Delsarte–Yudin and Cohn–Woo three-point bounds for 13 axes on ℝP³ with the Riesz repulsion 1/r⁵

N = 13 undirected axes in ℝ⁴ act as classical particles. Two at an angle θ have the distance r = sin θ. (As unit quaternions they are orientations of a rigid body, and θ is half the rotation angle.) The energy E sums 1/r⁵ over all 78 pairs, and E₀ is its minimum.

Bounds are rounded outwards (lower ones down, upper ones up). The percentages that pairs and triples leave or close come from the printed bounds, and shares of the slack are rounded so that they add up.

With t = cos²θ, a pair has f(t) = 1/(1 − t)^(5/2). The zonal polynomials of ℝP³ are P₁ = (4t − 1)/3, P₂ = (16t² − 12t + 1)/5, P₃ = (64t³ − 80t² + 24t − 1)/7, P₄ = (256t⁴ − 448t³ + 240t² − 40t + 1)/9, … By the addition theorem, each structure factor S_k = 1 + (2/13) Σ_pairs P_k(t) is a sum of squares. For h = Σ c_k P_k,
E = 84.5 c₀ − 6.5 h(1) + Σ_pairs (f − h) + 6.5 Σ_(k≥1) c_k S_k,
so E₀ ≥ 84.5 c₀ − 6.5 h(1) if h ≤ f and c₁, c₂, … ≥ 0.

Where should h touch f? The uniform moments are ⟨t^j⟩ = 1/4, 1/8, 5/64, … If S₁ to S_m vanished, a particle's 12 partners would have Σ t^j = 13⟨t^j⟩ − 1 = 9/4, 5/8, 1/64, … up to j = m. Rule m, the Gauss or Radau quadrature for these sums, puts w partners at each root t of a polynomial. As f's derivatives are nonnegative, its Hermite interpolant there is an h ≤ f. Each has c_k ≥ 0, and proves E₀ ≥ 6.5 Σ w f. The last column is the rule's own 1 + Σ w P_(m+1)(t), which no real configuration can make negative. All entries are calculated from the unrounded t and w.
m | polynomial | t (w) | f(t) | lower bound | S_(m+1)
1 | 16t − 3 | 3/16 (12) | 1.681 | 131.0 | −0.65
2 | t(18t − 5) | 0 (3.9), 5/18 (8.1) | 1.000, 2.256 | 144.12 | 1.4
At m = 3, 48t² + 24t − 7 has a root outside (0, 1). Rule 2 has S₄ = 1.7, S₅ = −0.21, S₆ = 1.7, S₇ = 1.0, S₈ = 0.67. Imposing S_k ≥ 0 up to k = 14 gives 144.46.

For an explicit h of degree 2, round the nodes to 0, 0.3, 0.3 (doubled where h is tangent). Calculated unrounded and shown to 4 decimals, f's divided differences are
order 0: 1, 2.4392, 2.4392
order 1: 4.7975, 8.7116
order 2: 13.047
h = 1 + 4.7975t + 13.047t(t − 0.3)
= 1 + 0.8834t + 13.047t²
= 2.8517 + 8.0015 P₁ + 4.0772 P₂.
Here f − h = t(t − 0.3)² f⁽³⁾(ξ)/6 ≥ 0, h(1) = 14.9304 and E₀ ≥ 143.9.

Could real particles follow rule 2? Call its shells A, B. The polynomials ℓ_a = Σ ℓ_ak P_k that are 1 on shell a and 0 on the others are 0.1 − 2.7 P₁, 0.9 + 2.7 P₁. Sums of their products would be uniform averages, so a pair in shell c, at t, would carry 13 Σ ℓ_ak ℓ_bk P_k(t)/n_k − ℓ_a(1)δ_bc − ℓ_b(1)δ_ac triangles with the other sides a and b, where n_k = 1, 9 counts harmonics. The table uses the unrounded t and ℓ.
ab on c | Gram determinant (best signs) | count
AA on A | 1 | 1.82
AB on A | 0.722 | 1.08
BB on A | 0.444 | 7.02
AA on B | 0.722 | 0.52
AB on B | 0.444 | 3.38
BB on B | 0.459 | 3.72
The counts aren't all integers.

For three distinct particles x, y, z let u = x·y, v = x·z, p = y·z − uv and q = (1 − u²)(1 − v²). The zonal polynomials of the azimuths about x become Q₀ = 1, Q₁ = p, Q₂ = (3p² − q)/2, Q₃ = (5p³ − 3pq)/2, Q₄ = (35p⁴ − 30p²q + 3q²)/8, Q₅ = (63p⁵ − 70p³q + 15pq²)/8, … Averaged over triples, for i, j of the parity of k, M_k[i, j] = 11⟨u^i v^j Q_k⟩ + ⟨u^(i+j) (1 − u²)^k⟩ is positive semidefinite, by the same addition theorem, and the Gram determinant requires q ≥ p². A semidefinite program adds this up to total degree D, and interval arithmetic verifies its bound.
D | moments | nearest shells t (w) with w > 0.06, uncertified | lower bound | seconds
8 | 14 | 0.01 (4.2), 0.28 (7.8) | no gain | 0.3
12 | 33 | 0 (2.9), 0.06 (1.6), 0.27 (3.8), 0.31 (3.7) | 144.92 | 0.2
16 | 63 | 0 (2.4), 0.05 (1.9), 0.16 (0.9), 0.3 (6.8) | 145.12 | 0.7
20 | 107 | 0.0001 (2.9), 0.03 (0.5), 0.13 (1.9), 0.28 (4), 0.32 (2.6) | 145.33 | 8.0
24 | 168 | 0.004 (3.4), 0.13 (1.6), 0.23 (1.8), 0.31 (5.2) | 145.35 | 51

The best of 1000 numerical descents has, numerically, 5 kinds of site (5 + 5 + 1 + 1 + 1), with t from 0.003 to 0.377. Its verified energy gives 145.35 ≤ E₀ ≤ 147.26. Pairs alone leave 1.9% of the upper bound. Triples close 0% of that at D = 8, 16.4% at D = 12, 23.6% at D = 16, 31.1% at D = 20 and 31.8% at D = 24, leaving 1.3%.

At D = 16 the gain over pairs (uncertified) falls to 91% without q ≥ p², 27% without M₁, 3% without M₂, 44% without M₃, 94% without M₄ and 81% without M₅. It stays above 95% without M₀. These tests don't cover the other constraints. At D = 24, S₁ to S₆ are 0.00011, 0.0026, 1.5, 1.5, 0.17, 1.4 in the relaxed optimum and 0.0016, 0.037, 1.5, 1.4, 0.50, 1.0 in the trial. On the trial, the certificate's slack comes from M₅ (38%), M₃ (19%), penalized triangles (17%), M₂ (9%), M₀ (6%) and smaller terms (11%). No pair's slack can exceed the gap, so interval bounds on it show that a ground state has every r ≥ 0.4.